Ranking 4 shapes of H₆⁵⁺

Shape I: Sites 1–6 are fixed in the xy plane at (0,0), (0,1), (1,0), (1,1), (2,1) and (2,2), in units of 2.2.
Shape II: Sites 1–6 are fixed in the xy plane at (0,0), (1,0), (1,1), (2,1), (3,1) and (3,2), in units of 2.2.
Shape III: Sites 1–6 are fixed in the xy plane at (0,0), (0,1), (0,2), (1,0), (1,2) and (2,2), in units of 2.2.
Shape IV: Sites 1–6 are fixed in the xy plane at (0,0), (0,1), (0,2), (1,1), (2,1) and (3,1), in units of 2.2.
Each site holds a proton. An electron in ℝ³ has H = −½Δ − Σ Zᵢ/rᵢ in atomic units, Zᵢ being the 6 charges and rᵢ its distances to them. How do I, II, III and IV rank by the ground energy E, and by E + U with the nuclear repulsion U?

Bounds are rounded outwards (lower ones down, upper ones up). Differences and the percentage come from the printed bounds.

First, each one's point group, its repulsion, and the upper bound from an atomic orbital exp(−Zᵢrᵢ) on the best site:
I (Cs): U = 6/2.2 + 4/√9.68 + 1/4.4 + 3/√24.2 + 1/√38.72 is in [5.01073, 5.01074]. Site 4 feels the potential 3/2.2 + 2/3.11 ≈ 2.01, and gives E ≤ −2.44.
II (Cs): U = 5/2.2 + 3/√9.68 + 1/4.4 + 3/√24.2 + 1/√38.72 + 1/√48.4 + 1/√62.92 is in [4.50458, 4.50459]. Site 4 feels the potential 2/2.2 + 2/3.11 + 1/4.92 ≈ 1.76, and gives E ≤ −2.21.
III (Cs): U = 5/2.2 + 2/√9.68 + 3/4.4 + 4/√24.2 + 1/√38.72 is in [4.57119, 4.57120]. Site 2 feels the potential 2/2.2 + 2/3.11 + 1/4.92 ≈ 1.76, and gives E ≤ −2.21.
IV (C₂v): U = 5/2.2 + 2/√9.68 + 3/4.4 + 2/√24.2 + 1/6.6 + 2/√48.4 is in [4.44292, 4.44293]. Site 4 feels the potential 2/2.2 + 2/3.11 + 1/4.4 ≈ 1.78, and gives E ≤ −2.23.

By Lieb's monotonicity theorem, E can't fall if none of the 15 distances shrinks.
E(I) ≤ E(II): sending I's sites 1–6 to II's 2, 1, 3, 4, 5, 6 stretches R₂₄ from 2.2 to 4.92, R₂₅ from 4.4 to 6.96, R₂₆ from 4.92 to 7.93 and R₃₅ from 3.11 to 4.4.
E(I) ≤ E(III): sending I's sites 1–6 to III's 1, 4, 2, 3, 5, 6 stretches R₁₄ from 3.11 to 4.4, R₂₄ from 2.2 to 4.92 and R₄₆ from 3.11 to 4.4.

Write E = −k²/2. Relative to −½Δ + k²/2, each k/rᵢ has the eigenvalue 1/n on the nth shell of Sturmians (hydrogen orbitals with exponent k) about its site. Raising these to 1/(N+1) past shell N can only strengthen the attraction, and dropping them only weaken it, so finite matrices enclose E (Birman–Schwinger). The table has these enclosures, and how many of the 6 pairs they order.
N | I | II | III | IV | by E | by E+U | time
2 | [−3.66, −1.54] | [−3.64, −1.37] | [−3.64, −1.36] | [−3.64, −1.38] | 0 | 0 | 0.1 s
4 | [−2.70, −2.27] | [−2.54, −1.96] | [−2.53, −2.00] | [−2.57, −2.01] | 0 | 0 | 0.1 s
6 | [−2.608, −2.528] | [−2.40, −2.23] | [−2.40, −2.27] | [−2.43, −2.25] | 3 | 3 | 0.3 s
8 | [−2.595, −2.569] | [−2.366, −2.318] | [−2.372, −2.335] | [−2.393, −2.336] | 3 | 6 | 1.4 s
10 | [−2.590, −2.577] | [−2.359, −2.337] | [−2.366, −2.348] | [−2.385, −2.362] | 4 | 6 | 4.5 s

N = 10 leaves open II/III, III/IV in E. The ground state is invariant under its point group, and the same shells give a floor ρ under the second invariant level. So an invariant Gaussian trial function with variance σ² has Temple's E ≥ ⟨H⟩ − σ²/(ρ − ⟨H⟩).
II: 492 functions (29 s) give E ≤ ⟨H⟩ ≤ −2.351013 and σ² ≤ 5.25×10⁻⁵; with ρ = −2.15, E(II) ≥ −2.351013 − 5.25×10⁻⁵/0.201013 ≥ −2.35128.
III: 492 functions (27 s) give E ≤ ⟨H⟩ ≤ −2.359321 and σ² ≤ 4.72×10⁻⁵; with ρ = −2.16, E(III) ≥ −2.359321 − 4.72×10⁻⁵/0.199321 ≥ −2.35956.
IV: 322 functions (20 s) give E ≤ ⟨H⟩ ≤ −2.377206 and σ² ≤ 5.02×10⁻⁵; with ρ = −2.11, E(IV) ≥ −2.377206 − 5.02×10⁻⁵/0.267206 ≥ −2.37740.

With the best bounds above, the differences in E are IV − I in [0.199, 0.213], III − IV in [0.01764, 0.01808] and II − III in [0.00804, 0.00855]. So I < IV < III < II. The widest enclosure is 5.8% of the least difference between I and II, 0.22572. Despite a smaller U, IV binds the electron better than II and IV binds the electron better than III. The differences in E + U are II − IV in [0.08757, 0.08806], III − II in [0.05805, 0.05858] and I − III in [0.208, 0.223]. So IV < II < III < I.